Closed-form bounds for 2,2′-binaphthyl in the Hubbard model

The molecule is C₂₀H₁₄, with the SMILES c1ccc2cc(-c3ccc4ccccc4c3)ccc2c1. Its 20 carbons, numbered in that order, have one π orbital each, and the 23 bonds are 1–2–…–16, 17–18–19–20, 1–20, 4–19, 6–17, 7–16 and 10–15. The Hamiltonian is H = −t Σ hᵢⱼ + U Σ nᵢ↑nᵢ↓, where hᵢⱼ = Σσ (c†ᵢσ cⱼσ + h.c.) hops along a bond. Here t = 1 and U = 6, so energies are in units of t.

We bracket E₀, the lowest energy of this finite lattice model with 20 π electrons, from the bond graph and its spectrum. Working figures are rounded, while bounds come from interval arithmetic.

Bounds are rounded outwards (lower ones down, upper ones up), and working figures to the nearest. Gaps and percentages come from the printed bounds, and a percentage after “at least” is rounded down.

The graph is bipartite, with the 10 atoms 1, 3, 5, 7, 9, 11, 13, 15, 17 and 19 on one sublattice and 10 on the other, so by Lieb's theorem the ground state has spin 0. Its adjacency matrix A has no zero eigenvalues, and the eigenvalues are ±x, where y = x² solves y¹⁰ − 23y⁹ + 221y⁸ − … + 81 = 0. So x = 2.4195, 2.2700, 1.8862, 1.5094, 1.3359, 1.2798, 1.1332, 0.8592, 0.6641 and 0.5206. Dropping the repulsion gives E₀ ≥ −2Σx ≥ −27.756.

At half filling the repulsion equals 3Σ(nᵢ − 1)². Give each atom all of its repulsion and half of each hop. Its d neighbours act as one orbital with hopping √d/2, so that star's lowest energy is 1.5 − √(2.25 + d). With 14 of degree 2 and six of degree 3, E₀ ≥ −14×0.5616 − 6×0.7913 = −12.6102.

Langer and Mattis's bound splits H − 30 by spin, into two copies of Tσ + 1.5Σsᵢ(nᵢσ − ½), where Tσ is one spin's hopping and sᵢ = 2nᵢ,−σ − 1 = ±1 is conserved. With s the diagonal matrix of those signs, each is at least −½tr√(A² + 2.25 − 1.5(As + sA)). Changing sign on one sublattice reverses only the last term, so by concavity it can be dropped:
E₀ ≥ 30 − tr√(A² + 2.25) ≈ 30 − 2(2.8467 + 2.7208 + 2.4099 + 2.1280 + 2.0086 + 1.9718 + 1.8799 + 1.7286 + 1.6404 + 1.5878) = −11.8450, and the certified bound is E₀ ≥ −11.846.

Counting closed walks avoids the eigenvalues. From tr A² = 46, Jensen's inequality gives E₀ ≥ 30 − 20√(23/10 + 2.25) ≥ −12.662. The graph has 23 bonds, 32 two-bond paths, 44 three-bond paths, six three-armed stars and four 6-cycles, so tr A⁴ = 2×23 + 4×32 = 174 and tr A⁶ = 2×23 + 12×32 + 6×44 + 12×6 + 12×4 = 814. The Gauss rule with these moments of y = x² has nodes at the roots of 341y² − 2069y + 1792, 1.04668 and 5.02077, with weights 13.69254 and 6.30746. It can only overestimate √(y + 2.25), whose fourth derivative is negative, so E₀ ≥ −11.869, which recovers 97% of the 0.816 that Jensen lost.

For upper bounds, let the two spins fill the negative levels of −A with opposite staggered potentials ±Δ. At Δ = 2.6, with ω = √(x² + Δ²), each eigenvalue ±x contributes −x²/ω to the hopping energy and Δ/ω to the total staggered moment.

x | eigenvalues | ω | x²/ω | Δ/ω
2.4195 | 2 | 3.5516 | 1.6483 | 0.7321
2.2700 | 2 | 3.4515 | 1.4929 | 0.7533
1.8862 | 2 | 3.2121 | 1.1076 | 0.8094
1.5094 | 2 | 3.0064 | 0.7578 | 0.8648
1.3359 | 2 | 2.9231 | 0.6105 | 0.8895
1.2798 | 2 | 2.8979 | 0.5652 | 0.8972
1.1332 | 2 | 2.8362 | 0.4528 | 0.9167
0.8592 | 2 | 2.7383 | 0.2696 | 0.9495
0.6641 | 2 | 2.6835 | 0.1643 | 0.9689
0.5206 | 2 | 2.6516 | 0.1022 | 0.9805

The hopping energy is −14.3424, and the moment per atom is m = 0.87619. Each atom's double occupancy is (1 − mᵢ²)/4, and uneven moments only lower the total, so this spin-density wave's repulsion is at most 30(1 − m²) ≈ 6.9687, and E₀ ≤ −7.373. A self-consistent unrestricted determinant reaches −7.388, with |n↑ − n↓| = 0.89 (1, 2, 3, 5, 8, 9, 11, 12, 13, 14, 16, 17, 18, 20) and 0.84 (4, 6, 7, 10, 15, 19) on the atoms in brackets.

A product of singlets puts the six-electron ground state on the hexagons {1, 2, 3, 4, 19, 20} and {7, 8, 9, 10, 15, 16} (at most −2.6485 each) and the two-electron one on 5–6, 11–12, 13–14 and 17–18 (3 − √13 = −0.6056 each). The other seven bonds average to zero, so E₀ ≤ −7.719.

With the product of singlets, −11.846 ≤ E₀ ≤ −7.719, a gap of 53% of that state's binding energy from separate atoms. A matrix-product state of bond dimension 200 reaches −9.450, so at least 41% of that gap is on the upper side. Redoing the closed-form constructions at other U, with Δ retuned (to 0, the free determinant, for U ≤ 2), gives:

U | E₀ ≥ | ≤ spin-density wave | ≤ product of singlets | gap to the best of these
0.5 | −25.397 | −25.255 | −21.612 | 0.56%
1 | −23.309 | −22.755 | −19.448 | 2.4%
2 | −19.846 | −17.755 | −15.763 | 12%
4 | −14.990 | −10.596 | −10.651 | 41%
8 | −9.697 | −5.622 | −5.984 | 62%
16 | −5.452 | −2.858 | −3.105 | 76%